13 electrons in a two-dimensional parabolic dot

N = 13 electrons have H = Σ½(pᵢ² + rᵢ²) + ΣV(rᵢⱼ) on ℝ², in oscillator units, with V = 1/r for each of 78 pair distances r. The ratio of the oscillator length to the effective Bohr radius is thus 1. E is the ground-state energy.

Bounds are rounded outwards (lower ones down, upper ones up), and the constants in the tangent bound in the safe direction. Gaps come from the printed numbers.

Filling shells gives 2 × 1 + 4 × 2 + 6 × 3 + 1 × 4 = 32 for V = 0, of which 31 is internal. Keeping fractions x of the internal kinetic energy and y of the trap leaves 31√(xy).

Tangent: convexity in r² gives 1/r ≥ 3/(2 × 2.8) − r²/(2 × 2.8³). Over 78 pairs that uses 13 × 1/2.8³ ≤ 0.59221 of the trap, so E ≥ 1 + 31√0.40779 + 117/2.8, at least 62.58.

Pairs: give them 0.2 of the kinetic energy and 0.68 of the trap, as 0.4p²/13 + 0.68r²/26 + 1/r each. Its levels are certified to be at least 0.6098 if even and 0.6143 if odd, and the Young diagram [2⁶,1] allows the most even pairs, (78 − 30)/2 = 24. So E ≥ 1 + 31√(0.8 × 0.32) + 24 × 0.6098 + 54 × 0.6143 ≥ 64.49. Giving them everything, as Hall and Post do, yields 62.62.

Onsager: centre a countercharge 13 on the centre of mass, ρ = 0, with surface density ∝ √(3.75² − ρ²). In the plane its potential is at least 9.75π(1 − ρ²/28.125)/3.75, and its self-energy is 50.7π/3.75. Spreading each electron on a sphere of radius 3.75/√39 costs at most √39/3.75. As field energy is positive, ΣV + 0.58085 × ½Σρᵢ² ≥ 1 × (63.711 − 21.649) up to rounding, so E ≥ 1 + 31√0.41915 + 42.062, at least 63.13.

From above, average the C(8, 1) determinants of least quanta at internal frequency Ω. By relative quanta q, with 1/r in units of √(πΩ/2):
q | pairs | ⟨1/r⟩ | product
0 | 377/32 | 1 | 11.781
1 | 1137/32 | 1/2 | 17.766
2 | 153/16 | 1/2 | 4.781
3 | 273/16 | 3/8 | 6.398
4 | 85/32 | 3/8 | 0.996
5 | 45/32 | 5/16 | 0.439
The sum is 42.161, so the energy is 1 + 15.5(Ω + 1/Ω) + 52.841√Ω, and Ω = 0.55 gives E ≤ 76.90.

Relative to the shift 76.90 − 32, the gaps are 32% for the tangent, 28% for pairs and 31% for Onsager, so 64.49 ≤ E ≤ 76.90.

For other N:
N | free | tangent point | tangent bound | radius | Onsager | Ω | upper
6 | 10 | 2.25 | 17.19 | 3.15 | 15.73 | 0.6 | 20.67
12 | 28 | 2.75 | 54.56 | 3.65 | 54.51 | 0.55 | 66.92
14 | 36 | 2.9 | 70.91 | 3.8 | 72.14 | 0.55 | 87.30
26 | 90 | 3.45 | 196.20 | 4.5 | 213.29 | 0.5 | 246.39